Model of an ion on its second red and first blue sidebands: sixth level of a sector

A doublet (σz = ±1, σ₊ = σ₋† = |↑⟩⟨↓|) couples to an untruncated oscillator a. In units of a's quantum,
H = a†a + 0.25σz + 0.1(a²σ₊ + a†²σ₋) + 0.4(a†σ₊ + aσ₋).
Enclose the sixth-lowest eigenvalue E among the states that H connects to |0,↓⟩ (no quanta).

Bounds are rounded outwards (lower ones down, upper ones up). Gaps come from the printed numbers.

a²σ₊ annihilates |0,↓⟩, and a†σ₊ and a†²σ₋ alternately generate |0,↓⟩, |1,↑⟩, |3,↓⟩, |4,↑⟩, |6,↓⟩, …. In this chain d(n) = ⟨n|H|n⟩ and β(n) = ⟨n−1|H|n⟩², counting sites from 0.
|3j,↓⟩: d(2j) = 3j − 0.25, β(2j) = 0.01(3j)(3j−1).
|3j+1,↑⟩: d(2j+1) = (3j+1) + 0.25 = 3j + 1.25, β(2j+1) = 0.16(3j+1).
Thus d = −0.25, 1.25, 2.75, 4.25, 5.75, 7.25, 8.75, 10.25, … and β = 0, 0.16, 0.06, 0.64, 0.3, 1.12, 0.72, 1.6, ….

For any weight q > 0, a link can lower the energy by at most qψ(n)² + (β/q)ψ(n−1)², by a completed square. So H ≥ diag R, with R(n) = d(n) − q(n) − β(n+1)/q(n+1) and q(0) = 0. For the tail, q(2j) = 0.25(3j) and q(2j+1) = 0.25(3j+1) give
R(2j) = 3j − 0.25 − 0.25(3j) − 0.64 = 2.25j − 0.89,
R(2j+1) = 3j + 1.25 − 0.25(3j+1) − 0.04(3j+2) = 2.13j + 0.92.
Beyond site 9, R(n) ≥ R(10) = 10.36 ≥ x = 7.251, so there the pivots of H − x, eliminated inwards by p(n) = d(n) − x − β(n+1)/p(n+1), are at least q(n). From q(10) = 3.75, rounding down:
p(9): 5.999 − 2.1/3.75 → 5.439
p(8): 4.499 − 2.08/5.439 → 4.116
p(7): 2.999 − 1.32/4.116 → 2.678
p(6): 1.499 − 1.6/2.678 → 0.901
p(5): −0.001 − 0.72/0.901 → −0.801
p(4): −1.501 + 1.12/0.801 → −0.103
p(3): −3.001 + 0.3/0.103 → −0.089
p(2): −4.501 + 0.64/0.089 → 2.69
p(1): −6.001 − 0.06/2.69 → −6.024
p(0): −7.501 + 0.16/6.024 → −7.475
With five negative pivots, Sylvester's law of inertia allows at most five levels below x, so E ≥ 7.251.

Cutting the chain after site 9 can only raise each level (Ritz). At x = 7.253, rounding up:
p(9): 5.997 → 5.997
p(8): 4.497 − 2.08/5.997 → 4.151
p(7): 2.997 − 1.32/4.151 → 2.68
p(6): 1.497 − 1.6/2.68 → 0.9
p(5): −0.003 − 0.72/0.9 → −0.803
p(4): −1.503 + 1.12/0.803 → −0.108
p(3): −3.003 + 0.3/0.108 → −0.225
p(2): −4.503 + 0.64/0.225 → −1.658
p(1): −6.003 + 0.06/1.658 → −5.966
p(0): −7.503 + 0.16/5.966 → −7.476
Six are negative, so E < 7.253.

Likewise, with more digits and enough sites to converge, for levels 1 to 7:
level | uncoupled | lower | upper
1 | −0.25 | −0.3513 | −0.3512
2 | 1.25 | 1.3039 | 1.3040
3 | 2.75 | 2.4316 | 2.4317
4 | 4.25 | 4.3510 | 4.3511
5 | 5.75 | 5.3920 | 5.3921
6 | 7.25 | 7.2521 | 7.2522
7 | 8.75 | 8.4590 | 8.4591
Levels 4 and 5 stay at least 1.04 apart.

Levels 5 to 7 have the mean spacing D ≈ 1.53. Each row is a separate certificate, whose pivots keep more digits than the worked ones.
last site kept | lower (pivots) | upper (chain cut there) | gap/D | time
5 | 5.86 (tail) | 7.82 | 1.3 | 4 ms
6 | 7.23 | 7.43 | 0.13 | 4 ms
7 | 7.242 | 7.274 | 0.021 | 3 ms
9 | 7.25200 | 7.25221 | 1.4e-4 | 4 ms
10 | 7.2520974 | 7.2521069 | 6.2e-6 | 4 ms
12 | 7.2521027358 | 7.2521027453 | 6.2e-9 | 4 ms
(tail): set by the least R further out.

The uncertified eigenvector's largest weights are 37% on |7,↑⟩, 33% on |9,↓⟩ and 21% on |6,↓⟩, with ⟨a†a⟩ ≈ 7.67 and ⟨σz⟩ ≈ −0.095.